LiH³⁺ at a bond length of 4, 3pπ state: a lower bound for an excited state, by cutting at its nodes

An electron moves around two fixed nuclei on the z axis: A, of charge 3, at z = −2, and B, of charge 1, at z = 2. Its distances are a from A and b from B. In atomic units, without the constant Coulomb energy between A and B,
  H = −∇²/2 + V, with V = −3/a − 1/b.
Use the prolate spheroidal coordinates λ = (a + b)/4 and μ = (a − b)/4, and let p = λ² − μ², so that λ ≥ 1, −1 ≤ μ ≤ 1 and V = μ/p − 2λ/p. The eigenfunctions with angular momentum 1 about the axis can be taken to be (x + iy) times a function of λ times a function of μ. E is the energy of the one with one node in λ and no nodes in μ, named here by its united-atom limit. Numerically, E ≈ −0.671626 (computed). The task is to prove E ≥ −0.673 without a basis set.

With the factor x + iy taken out, 8p(H + 0.673) acts as the sum of
  L = −(λ² − 1)∂²/∂λ² − 4λ∂/∂λ + 5.384λ² − 16λ and
  M = −(1 − μ²)∂²/∂μ² + 4μ∂/∂μ + 8μ − 5.384μ².
Let F be L's eigenvalue with one node, and G be M's with no nodes. If −0.673 is replaced by a higher energy, F + G falls, because p > 0, and it vanishes at E. So the claim is that F + G ≥ 0. Numerically F ≈ 4.6318 and G ≈ −4.5933, so the two lower bounds can afford to lose 0.0385 between them.

To bound an eigenvalue with n nodes, cut the range at any n points. Vanishing there is n conditions, so by the min–max principle the eigenvalue is at least the lowest of the pieces' own lowest eigenvalues, for functions that vanish at the cuts. Nothing is lost if the cuts are at the true nodes. By Barta's inequality, a piece's lowest eigenvalue is at least the infimum of w = Lφ/φ, or Mφ/φ, for any smooth φ that is positive inside it. Take φ to be exp(−S) times a factor that vanishes at the cuts, with separate coefficients in S on each piece. The terms to try are drawn at random from a short list. They are judged by the total over the pieces, since moving the cuts can share out a gain. Optimized values are only computed. The losses come from the printed numbers, as does the final percentage, which is rounded up.

A hydrogen-like 3p orbital with this energy has its radial node at r ≈ 1.72. At that distance from the axis in the midplane, λ = √(1 + 0.25r²), so first cut at λ = 1.3. With only λ in S, some piece has no bound (computed), so include ln(λ) too.
On 1 ≤ λ ≤ 1.3, with φ = (1.3 − λ) exp(−αλ − β ln(λ)),
  w = −β(λ² − 1)/λ² + 4β + (4α − 16)λ + 5.384λ² − 2β(λ² − 1)/(λ(1.3 − λ)) − 2α(λ² − 1)/(1.3 − λ) + 4λ/(1.3 − λ) − (β/λ + α)²(λ² − 1).
The best choice is α ≈ 4.35 and β ≈ −0.890, for which inf w ≈ 16.6.
On λ ≥ 1.3, with φ = (λ − 1.3) exp(−αλ − β ln(λ)),
  w = −β(λ² − 1)/λ² + 4β + (4α − 16)λ + 5.384λ² + 2β(λ² − 1)/(λ(λ − 1.3)) + 2α(λ² − 1)/(λ − 1.3) − 4λ/(λ − 1.3) − (β/λ + α)²(λ² − 1).
The best choice is α ≈ 0.573 and β ≈ 4.16, for which inf w ≈ −2.9.

μ needs no cut.
On −1 ≤ μ ≤ 1, with φ = exp(−αμ),
  w = −α²(1 − μ²) + (8 − 4α)μ − 5.384μ².
The best choice is α ≈ 2.00, for which inf w ≈ −5.38.

Round 1. The bounds lose 7.5 on F and 0.79 on G, so work on F. The lowest piece is λ ≥ 1.3. A piece's level rises as it shrinks, so adjust the cut numerically, towards equal bounds. Rounded, the new cut is at λ = 1.5745, and inf w on the pieces is 4.6165 and 4.6142.

Round 2. The bounds lose 0.018 on F and 0.79 on G, so work on G. The best S is about 2μ, for which w is −5.12, −4.35, −4.00, −4.22 and −4.89 at μ = −0.9, −0.5, 0, 0.4 and 0.8. Try another term in S:
  term | inf w
  ln(1 + μ²) | −4.6500
  ln(2 + μ) | −4.7830
  μ³ | −5.3840
  1/(2 − μ) | −4.5960
Keep 1/(2 − μ), so that S = αμ + β/(2 − μ).

The bounds are now about 4.6142 and −4.5960, whose sum is safely positive. So it is enough to prove F ≥ 4.605 and G ≥ −4.605. On each piece, try subsets of the terms, and keep the fewest that leave room for rounding. Round their coefficients one at a time, optimizing the rest again. With these rounded coefficients, each piece's inequality is one for a polynomial on an interval, and is proved by Bernstein subdivision:
  1 ≤ λ ≤ 1.5745: φ = (1.5745 − λ) exp(−S) with S = 2.22λ − 0.15 ln(λ) gives w ≥ 4.605
  λ ≥ 1.5745: φ = (λ − 1.5745) exp(−S) with S = 2.276λ − 0.23 ln(λ) gives w ≥ 4.605
  −1 ≤ μ ≤ 1: φ = exp(−S) with S = 2.275μ − 0.7/(2 − μ) gives w ≥ −4.605
Hence F + G ≥ 0, and E ≥ −0.673, which is within 0.21% of the computed E.